Completing the square for a sextic potential in five dimensions

(a) A particle in five dimensions has H = −∇² + V with V = 4r⁶ − r⁴/4 − 2r² (ħ²/2m = 1). E₀ is its lowest energy. Bound E₀ from below by factorizing H, and from above by a trial state.
(b) As in (a), with V = 4r⁶ − r⁴ − 2r².
(c) As in (a), with V = 4r⁶ − 9r⁴ − 2r².

Bounds are rounded outwards (lower ones down, upper ones up). Gaps, and the percentages by which bounds miss, come from the rounded numbers as printed.

(a) The ground state has no node, so work among radial states. Here ∇²ψ = ψ″ + 4ψ′/r, with weight r⁴.

For real W(r), integrating ‖ψ′ + Wψ‖² by parts gives H = A†A + U, with A = d/dr + W and U = V + div W − W², where div W = W′ + 4W/r (it is enough to treat ψ that vanish near r = 0). As A†A ≥ 0, E₀ ≥ inf U, and a number lies under U if the difference can be written with no negative term.

With W = ar, U = 4r⁶ − r⁴/4 − (a² + 2)r² + 5a, and inf U is largest near a = 2.74. For W = 3r,
  div W = 15 and W² = 9r²
  U = 4r⁶ − r⁴/4 − 11r² + 15
  U − 23/3 = 4r⁶ − r⁴/4 − 11r² + 22/3 = (r² − 1)²(4r² + 7) + (3/4)(r² − 2/3)² ≥ 0
so E₀ ≥ 23/3 > 7.66.

With W = br³ + ar, U = (4 − b²)r⁶ − (2ab + 1/4)r⁴ + (−a² + 7b − 2)r² + 5a, and inf U is largest near a = 1.99 and b = 1.24. For W = 6r³/5 + 2r,
  div W = 42r²/5 + 10 and W² = 36r⁶/25 + 24r⁴/5 + 4r²
  U = 64r⁶/25 − 101r⁴/20 + 12r²/5 + 10
  U − 99/10 = 64r⁶/25 − 101r⁴/20 + 12r²/5 + 1/10 = (r² − 1)²(64r²/25 + 3/50) + (1/100)(r² − 2)² ≥ 0
so E₀ ≥ 99/10 = 9.9.

Upper bound. The mean energy of any trial state is at least E₀. The state ψ = e^(−ar²/2) has ⟨rⁿ⁺²⟩/⟨rⁿ⟩ = (n + 5)/(2a), and kinetic energy 5a/2. So ⟨H⟩ = 5a/2 + 315/(2a³) − 35/(16a²) − 5/a, which has a minimum near a = 3.54, and a = 7/2 gives E₀ ≤ 35/4 + 180/49 − 5/28 − 10/7 = 530/49 < 10.82.

A more flexible state does better. Take ψ = (1 + 2r²)φ with φ = e^(−5r²/2), so that ψ′/φ = −10r³ − r. Averaging over the normalized φ², ⟨rⁿ⁺²⟩/⟨rⁿ⟩ = (n + 5)/10, so ⟨r²⟩ = 1/2, ⟨r⁴⟩ = 7/20, ⟨r⁶⟩ = 63/200, ⟨r⁸⟩ = 693/2000 and ⟨r¹⁰⟩ = 9009/20000. Then
  norm = ⟨4r⁴ + 4r² + 1⟩ = 7/5 + 2 + 1 = 22/5
  kinetic = ⟨100r⁶ + 20r⁴ + r²⟩ = 63/2 + 7 + 1/2 = 39
  potential = ⟨16r¹⁰ + 15r⁸ − 5r⁶ − 33r⁴/4 − 2r²⟩ = 9009/1250 + 2079/400 − 63/40 − 231/80 − 1 = 34711/5000
and E₀ ≤ (39 + 34711/5000)/(22/5) < 10.45.

So 9.90 ≤ E₀ ≤ 10.45, a gap of 5.0% of the zero-point energy (10.9). Numerically (uncertified) E₀ ≈ 10.321. On the same scale the lower bounds 7.66 and 9.90 miss it by 24% and 3.9%, and the upper bounds 10.82 and 10.45 by 4.6% and 1.2%. In the numerical state, and for the last W, ⟨A†A⟩ makes up 6% of E₀ − 99/10 and ⟨U − 99/10⟩ the other 94%.

(b) With W = ar, U = 4r⁶ − r⁴ − (a² + 2)r² + 5a, and inf U is largest near a = 2.63. For W = 3r,
  div W = 15 and W² = 9r²
  U = 4r⁶ − r⁴ − 11r² + 15
  U − 55/8 = 4r⁶ − r⁴ − 11r² + 65/8 = (r² − 1)²(4r² + 5) + 2(r² − 5/4)² ≥ 0
so E₀ ≥ 55/8 > 6.87.

With W = br³ + ar, U = (4 − b²)r⁶ − (2ab + 1)r⁴ + (−a² + 7b − 2)r² + 5a, and inf U is largest near a = 1.86 and b = 1.21. For W = 5r³/4 + 15r/8,
  div W = 35r²/4 + 75/8 and W² = 25r⁶/16 + 75r⁴/16 + 225r²/64
  U = 39r⁶/16 − 91r⁴/16 + 207r²/64 + 75/8
  U − 37/4 = 39r⁶/16 − 91r⁴/16 + 207r²/64 + 1/8 = (39/16)r²(r² − 6/5)² + (13/80)(r² − 7/8)² + 7r²/800 + 3/5120 ≥ 0
so E₀ ≥ 37/4 = 9.25.

Upper bound. The state ψ = e^(−ar²/2) has ⟨rⁿ⁺²⟩/⟨rⁿ⟩ = (n + 5)/(2a), and kinetic energy 5a/2. So ⟨H⟩ = 5a/2 + 315/(2a³) − 35/(4a²) − 5/a, which has a minimum near a = 3.45, and a = 7/2 gives E₀ ≤ 35/4 + 180/49 − 5/7 − 10/7 = 2015/196 < 10.29.

A more flexible state does better. Take ψ = (1 + 10r²/3)φ with φ = e^(−5r²/2), so that ψ′/φ = 5r/3 − 50r³/3. Averaging over the normalized φ², ⟨rⁿ⁺²⟩/⟨rⁿ⟩ = (n + 5)/10, so ⟨r²⟩ = 1/2, ⟨r⁴⟩ = 7/20, ⟨r⁶⟩ = 63/200, ⟨r⁸⟩ = 693/2000 and ⟨r¹⁰⟩ = 9009/20000. Then
  norm = ⟨100r⁴/9 + 20r²/3 + 1⟩ = 35/9 + 10/3 + 1 = 74/9
  kinetic = ⟨2500r⁶/9 − 500r⁴/9 + 25r²/9⟩ = 175/2 − 175/9 + 25/18 = 625/9
  potential = ⟨400r¹⁰/9 + 140r⁸/9 − 224r⁶/9 − 43r⁴/3 − 2r²⟩ = 1001/50 + 539/100 − 196/25 − 301/60 − 1 = 1733/150
and E₀ ≤ (625/9 + 1733/150)/(74/9) = 36449/3700 < 9.86.

So 9.25 ≤ E₀ ≤ 9.86, a gap of 5.8% of the zero-point energy (10.5). Numerically (uncertified) E₀ ≈ 9.746. On the same scale the lower bounds 6.87 and 9.25 miss it by 27% and 4.7%, and the upper bounds 10.29 and 9.86 by 5.2% and 1.1%. In the numerical state, and for the last W, ⟨A†A⟩ makes up 2% of E₀ − 37/4 and ⟨U − 37/4⟩ the other 98%.

(c) With W = ar³, U = (4 − a²)r⁶ − 9r⁴ + (7a − 2)r², and inf U is largest near a = 1.11. For W = r³,
  div W = 7r² and W² = r⁶
  U = 3r⁶ − 9r⁴ + 5r²
  U + 25/9 = 3r⁶ − 9r⁴ + 5r² + 25/9 = (r² − 5/3)²(3r² + 1) ≥ 0
so E₀ ≥ −25/9 > −2.78.

With W = br³ + ar², U = (4 − b²)r⁶ − 2abr⁵ − (a² + 9)r⁴ + (7b − 2)r² + 6ar, and inf U is largest near a = −1.16 and b = 2.00. For W = 2r³ − 7r²/6,
  div W = 14r² − 7r and W² = 4r⁶ − 14r⁵/3 + 49r⁴/36
  U = 14r⁵/3 − 373r⁴/36 + 12r² − 7r
  U + 7/6 = 14r⁵/3 − 373r⁴/36 + 12r² − 7r + 7/6 = (r − 1/3)²[(14/3)r(r − 4/3)² + (187/36)(r − 67/51)² + 4519/465426] + (400/1521)(r − 289/360)² ≥ 0
so E₀ ≥ −7/6 > −1.17.

Upper bound. The state ψ = e^(−ar²/2) has ⟨rⁿ⁺²⟩/⟨rⁿ⟩ = (n + 5)/(2a), and kinetic energy 5a/2. So ⟨H⟩ = 5a/2 + 315/(2a³) − 315/(4a²) − 5/a, which has a minimum near a = 2.35, and a = 2 gives E₀ ≤ 5 + 315/16 − 315/16 − 5/2 = 5/2 = 2.5.

So −1.17 ≤ E₀ ≤ 2.50, a gap of 40% of the zero-point energy (9.14). Numerically (uncertified) E₀ ≈ −0.718. On the same scale the lower bounds −2.78 and −1.17 miss it by 23% and 4.9%, and the upper by 35%. In the numerical state, and for the last W, ⟨A†A⟩ makes up 2% of E₀ + 7/6 and ⟨U + 7/6⟩ the other 98%.